Blume–Capel model on the trellis lattice, with J₁, J₂, J₂′, J₃, J₄ and D

The infinite trellis lattice has sites (0,0), (0,1), repeated with periods (2,0) and (1,2), with metric R² = x² + 3y². Each site has a spin S = 0 or ±1, and H = Σ J SᵢSⱼ + Σ D Sᵢ², counting each pair once, with couplings labelled by symmetry class.

class | R² | example | pairs per site
1 | 3 | (0,0) to (0,1) | 1/2
2 | 4 | (1,−1) to (0,0) | 1
2′ | 4 | (0,0) to (2,0) | 1
3 | 7 | (0,0) to (2,1) | 1
4 | 12 | (3,−1) to (0,0) | 1

Bound the ground-state energy per site, E₀, for (J₁, J₂, J₂′, J₃, J₄, D) = (5, 1, 2, −1, 2, 4), (−10, −7, 9, 3, 7, −1), (4, −2, 1, 1, 1, 3) and (6, 4, 6, 4, −3, 7).

With spatial averages Q = ⟨S²⟩ and C = ⟨SᵢSⱼ⟩, the energy per site is E = (1/2)J₁C₁ + J₂C₂ + J₂′C₂′ + J₃C₃ + J₄C₄ + DQ. An inequality that holds in every state of a small cluster can be averaged over all the cluster's symmetry images. That makes it a linear constraint on these moments in any configuration, periodic or not. Below, a, b, c, … are the values on a cluster's sites, in order, and brackets give the classes of their pairs. Each step adds a constraint that the last optimum violates, and minimizes E again. The steps were picked from a wider search, with the final certificate known.

For (5, 1, 2, −1, 2, 4), E = 4Q + (5/2)C₁ + C₂ + 2C₂′ − C₃ + 2C₄. Term by term, E ≥ −17/2 at the moments (Q, C₁, C₂, C₂′, C₃, C₄) = (0, −1, −1, −1, 1, −1).
On the pair a (0,0), b (2,1) [in class 3], the integer N = a−b has ⟨N⟩ = 0 and ⟨N²⟩ = 2Q − 2C₃, so N(N−1) ≥ 0 gives L₁ = Q − C₃ ≥ 0. It was −1 at the last optimum; now linear programming gives E ≥ −15/2 at (0, −1, −1, −1, 0, −1).
On (0,0), (0,1) [in class 1], a² + b² + 2ab ≥ 0 in all 3² states, so L₂ = Q + C₁ ≥ 0. It was −1; now E ≥ −5 at (0, 0, −1, −1, 0, −1).
On (1,−1), (0,0) [in class 2], a² + b² + 2ab ≥ 0 in all 3² states, so L₃ = Q + C₂ ≥ 0. It was −1; now E ≥ −9/2 at (1, −1, −1, −1, 1, −1).
On the triangle a (1,−1), b (−2,0), c (0,0) [ac in class 2; bc in 2′; ab in 4], a² + b² + 2ab + ac + bc ≥ 0 in all 3³ states, so L₄ = 2Q + C₂ + C₂′ + 2C₄ ≥ 0. It was −2; now E ≥ −5/2 at (1, −1, −1, −1, 1, 0).
On the sites of L₄, b² + c² + ab + ac + 2bc ≥ 0 in all 3³ states, so L₅ = 2Q + C₂ + 2C₂′ + C₄ ≥ 0. It was −1, but (1, −1, 1, −1, 1, −1) still reaches −5/2.
On (1,−1), (0,0), (2,0) [ab, ac in 2; bc in 2′], b² + c² − ab − ac + 2bc ≥ 0 in all 3³ states, so L₆ = Q − C₂ + C₂′ ≥ 0. It was −1; now E ≥ −9/4 at (1, −1, 1/4, −3/4, 1, −3/4).
On (0,0), (2,0), (0,1) [ac in 1; ab in 2′; bc in 3], a² + c² − ab + 2ac − bc ≥ 0 in all 3³ states, so L₇ = 2Q + 2C₁ − C₂′ − C₃ ≥ 0. It was −1/4; now E ≥ −2 at (1, −1, 1/4, −3/4, 3/4, −3/4).
On the sites of L₄, ab + ac + bc ≥ −1 in all 3³ states, so L₈ = 1 + C₂ + C₂′ + C₄ ≥ 0. It was −1/4; now E ≥ −8/5 at (4/5, −4/5, 1/5, −3/5, 3/5, −3/5).
The certificate is E + 8/5 = (1/2)L₂ + (1/10)L₄ + (1/5)L₅ + (9/10)L₆ + L₇ + (8/5)L₈, in which no term is negative. From above, a search of periodic cells suggests S = 0 where x + 5y ≡ 0, 5 mod 10; S = −1 for 1, 4, 7, 8; otherwise S = +1 (20-site cell). Per cell SᵢSⱼ sums to −8 over 10, 4 over 20, −12 over 20, 12 over 20 and −12 over 20 pairs, which matches the optimum, so E₀ = −8/5.
Relative to the ordering energy (a uniformly random configuration’s energy minus this one’s), 8/3 + 8/5 = 64/15, the gap went 162%, 138%, 80%, 68%, 21%, 21%, 15%, 9.4%, 0, and dropping one constraint reopens it to 2.3% (L₂), 1.6% (L₄), 1.6% (L₅), 21% (L₆), 9.4% (L₇) or 9.4% (L₈). For general couplings the multipliers are (J₁ + 4J₃)/2 on L₂, (4J₃ + 6J₄ + 2D − J₁ − 2J₂ − 4J₂′)/10 on L₄, (3J₂ + J₂′ + 2D − J₁ − J₃ − 4J₄)/5 on L₅, (J₁ − 8J₂ + 4J₂′ − 4J₃ + 4J₄ − 2D)/10 on L₆, −J₃ on L₇ and (2J₁ − J₂ + 3J₂′ − 3J₃ + 3J₄ − 4D)/5 on L₈. Varying J₂′ alone, the proof holds for 1 ≤ J₂′ ≤ 9/4. Above 9/4 the structure is beaten by S = −1 where 2x − y ≡ 0, 3 mod 8; otherwise S = +1 (4-site cell), with moments (1, −1, 0, −1, 1, 0).

For (−10, −7, 9, 3, 7, −1), E = −Q − 5C₁ − 7C₂ + 9C₂′ + 3C₃ + 7C₄. With L₁ to L₈, E ≥ −24 at (1, 1, 1/2, −1/2, −1, −1).
On the sites of L₆, −ab − ac + bc ≥ −1 in all 3³ states, so L₉ = 1 − 2C₂ + C₂′ ≥ 0. It was −1/2; now E ≥ −64/3 at (1, 1, 1/3, −1/3, −1, −1).
On the sites of L₇, −ab − ac + bc ≥ −1 in all 3³ states, so L₁₀ = 1 − C₁ − C₂′ + C₃ ≥ 0. It was −2/3; now E ≥ −58/3 at (1, 1, 1/3, −1/3, −1/3, −1).
The certificate is E + 58/3 = (17/3)L₈ + (19/3)L₉ + 3L₁₀ + (1 − Q) + 2(1 − C₁) + (4/3)(1 + C₄). Take S = −1 where x ≡ 0, 1, 2 mod 6; otherwise S = +1 (12-site cell). Per cell SᵢSⱼ sums to 6 over 6, 4 over 12, −4 over 12, −4 over 12 and −12 over 12 pairs, which matches the optimum, so E₀ = −58/3.
Relative to the ordering energy, −2/3 + 58/3 = 56/3, the gap went 25%, 11%, 0, and dropping one constraint reopens it to 6.6% (L₈), 17% (L₉) or 11% (L₁₀). The simpler choice of S = −1 where 2x − y ≡ 0, 7 mod 8; otherwise S = +1 (4-site cell) has moments (1, 1, 0, −1, −1, 0), so the certificate's nonzero term is 1 + C₄ = 1, and it lies (4/3)·1 = 4/3 above the lower bound.

For (4, −2, 1, 1, 1, 3), E = 3Q + 2C₁ − 2C₂ + C₂′ + C₃ + C₄. With L₁ to L₁₀, E ≥ −18/7 at (3/7, −3/7, 5/7, 3/7, −1, −1).
On the sites of L₃, (b−a)(b−a−1) ≥ 0 gives L₁₁ = Q − C₂ ≥ 0. It was −2/7; now E ≥ −12/5 at (3/5, −3/5, 3/5, 1/5, −1, −1).
On the sites of L₁, a² + b² + 2ab ≥ 0 in all 3² states, so L₁₂ = Q + C₃ ≥ 0. It was −2/5; now E ≥ −2 at (3/5, −3/5, 3/5, 1/5, −3/5, −1).
On the sites of L₆, (2a−b−c)(2a−b−c−1) ≥ 0 gives L₁₃ = 3Q − 4C₂ + C₂′ ≥ 0. It was −2/5, but (9/13, −9/13, 7/13, 1/13, −9/13, −1) still reaches −2.
On the sites of L₇, a² + c² + ab + 2ac + bc ≥ 0 in all 3³ states, so L₁₄ = 2Q + 2C₁ + C₂′ + C₃ ≥ 0. It was −8/13, but (1, −1, 1, 1, −1, −1) still reaches −2.
On the sites of L₄, a² + b² + 2ab − ac − bc ≥ 0 in all 3³ states, so L₁₅ = 2Q − C₂ − C₂′ + 2C₄ ≥ 0. It was −2; now E ≥ −1 at (1, −1, 1, 1, −1, 0).
On the sites of L₄, ab − ac − bc ≥ −1 in all 3³ states, so L₁₆ = 1 − C₂ − C₂′ + C₄ ≥ 0. It was −1; now E ≥ −10/13 at (9/13, −9/13, 7/13, 1/13, −1/13, −5/13).
On the sites of L₆, 2a² + b² + c² − 3ab − 3ac + 2bc ≥ 0 in all 3³ states, so L₁₇ = 2Q − 3C₂ + C₂′ ≥ 0. It was −2/13; now E ≥ −3/4 at (3/4, −3/4, 1/2, 0, 0, −1/2).
The certificate is E + 3/4 = (1/2)L₉ + L₁₄ + (3/8)L₁₅ + (1/4)L₁₆ + (1/8)L₁₇. Take S = 0 where x + 4y ≡ 0, 4 mod 8; S = −1 for 1, 3, 6; otherwise S = +1 (16-site cell). Per cell SᵢSⱼ sums to −6 over 8, 8 over 16, 0 over 16, 0 over 16 and −8 over 16 pairs, which matches the optimum, so E₀ = −3/4.
Relative to the ordering energy, 2 + 3/4 = 11/4, the gap went 66%, 60%, 45%, 45%, 45%, 9.1%, 0.70%, 0, and dropping one constraint reopens it to 9.1% (L₉), 45% (L₁₄), 5.5% (L₁₅), 9.1% (L₁₆) or 0.70% (L₁₇). For general couplings the multipliers are (J₁ − 4J₃)/2 on L₂, (J₁ + 4J₂′ − 4J₃ + 4J₄ − 2D)/4 on L₉, J₃ on L₁₄, (4J₂ + 8J₂′ + 12J₄ + 2D − J₁ − 8J₃)/16 on L₁₅, (J₁ − 4J₂ − 8J₂′ + 8J₃ − 4J₄ − 2D)/8 on L₁₆ and (8J₃ + 6D − 3J₁ − 4J₂ − 8J₂′ − 12J₄)/16 on L₁₇. Varying J₃ alone, the proof holds for 3/4 ≤ J₃ ≤ 1. Below 3/4 the structure is beaten by S = −1 where 2x + 3y ≡ 0, 5 mod 6; S = +1 for 2, 3; otherwise S = 0 (6-site cell), with moments (2/3, −2/3, 1/3, −1/3, 1/3, −2/3).

For (6, 4, 6, 4, −3, 7), E = 7Q + 3C₁ + 4C₂ + 6C₂′ + 4C₃ − 3C₄. With L₁ to L₁₇, E ≥ −10 at (1, 0, −1, −1, −1, 1).
On the sites of L₆, b² + c² + ab + ac + 2bc ≥ 0 in all 3³ states, so L₁₈ = Q + C₂ + C₂′ ≥ 0. It was −1; now E ≥ −6 at (1, 0, 0, −1, −1, 1).
On a (0,0), b (2,0), c (0,1), d (2,1), e (−1,2), f (1,2), add these lines, whose means follow the arrows:
  3d² + 2e² + a² + b² + c² → 8Q
  2(ac + bd) → 4C₁
  cf + df → 2C₂
  2(ab + cd) → 4C₂′
  4ad + 2bc → 6C₃
  −4de → −4C₄
  af + bf − 2ae → 0, in a further class 5, with R² = 13
Over 3⁶ states the least sum is 0, so L₁₉ = 4Q + 2C₁ + C₂ + 2C₂′ + 3C₃ − 2C₄ ≥ 0. It was −3; now E ≥ −9/4 at (1, −3/4, 0, −1, 1/2, 1).
On a (1,−1), b (−2,0), c (0,0), d (2,0), e (0,1), f (2,1), add:
  6b² + 4c² + 2(a² + d² + e²) + f² → 17Q
  6ce + 3df → 9C₁
  3ad − ac → 2C₂
  6(bc + cd) + 3ef → 15C₂′
  4(be + de) + 3cf → 11C₃
  −8ab → −8C₄
  af − ae → 0, in class 5
Over 3⁶ states the least sum is −2, so L₂₀ = 2 + 17Q + 9C₁ + 2C₂ + 15C₂′ + 11C₃ − 8C₄ ≥ 0. It was −21/4; now E ≥ −25/13 at (1, −38/39, −47/78, −31/78, 35/78, 1).
On the sites of L₆, ab + ac + bc ≥ −1 in all 3³ states, so L₂₁ = 1 + 2C₂ + C₂′ ≥ 0. It was −47/78; now E ≥ −195/139 at (92/139, −80/139, −47/139, −45/139, 69/139, 1).
On (3,−1), (0,0) [in class 4], (b−a)(b−a−1) ≥ 0 gives L₂₂ = Q − C₄ ≥ 0. It was −47/139; now E ≥ −4/3 at (2/3, −2/3, −1/3, −1/3, 1/3, 2/3).
The certificate is E + 4/3 = (2/141)L₇ + L₁₈ + (97/141)L₁₉ + (25/141)L₂₀ + (46/47)L₂₁ + (29/141)L₂₂. Take S = −1 where x + 3y ≡ 0, 1 mod 6; S = +1 for 3, 4; otherwise S = 0 (12-site cell). Per cell SᵢSⱼ sums to −4 over 6, −4 over 12, −4 over 12, 4 over 12 and 8 over 12 pairs, which matches the optimum, so E₀ = −4/3.
Relative to the ordering energy, 14/3 + 4/3 = 6, the gap went 144%, 78%, 15%, 9.8%, 1.2%, 0, and dropping one constraint reopens it to 5.6% (L₁₈), 13% (L₁₉), 15% (L₂₀), 9.8% (L₂₁) or 1.2% (L₂₂). Dropping just L₇ costs nothing. As Q = 2/3 + (5/141)L₇ + L₁₈ + (31/141)L₁₉ − (8/141)L₂₀ − (26/47)L₂₁ + (2/141)L₂₂, any configuration within ε of E₀ has 2/3 − (13/23)ε ≤ Q ≤ 2/3 + (5/2)ε.

The searches whose results were kept took 0.3 s.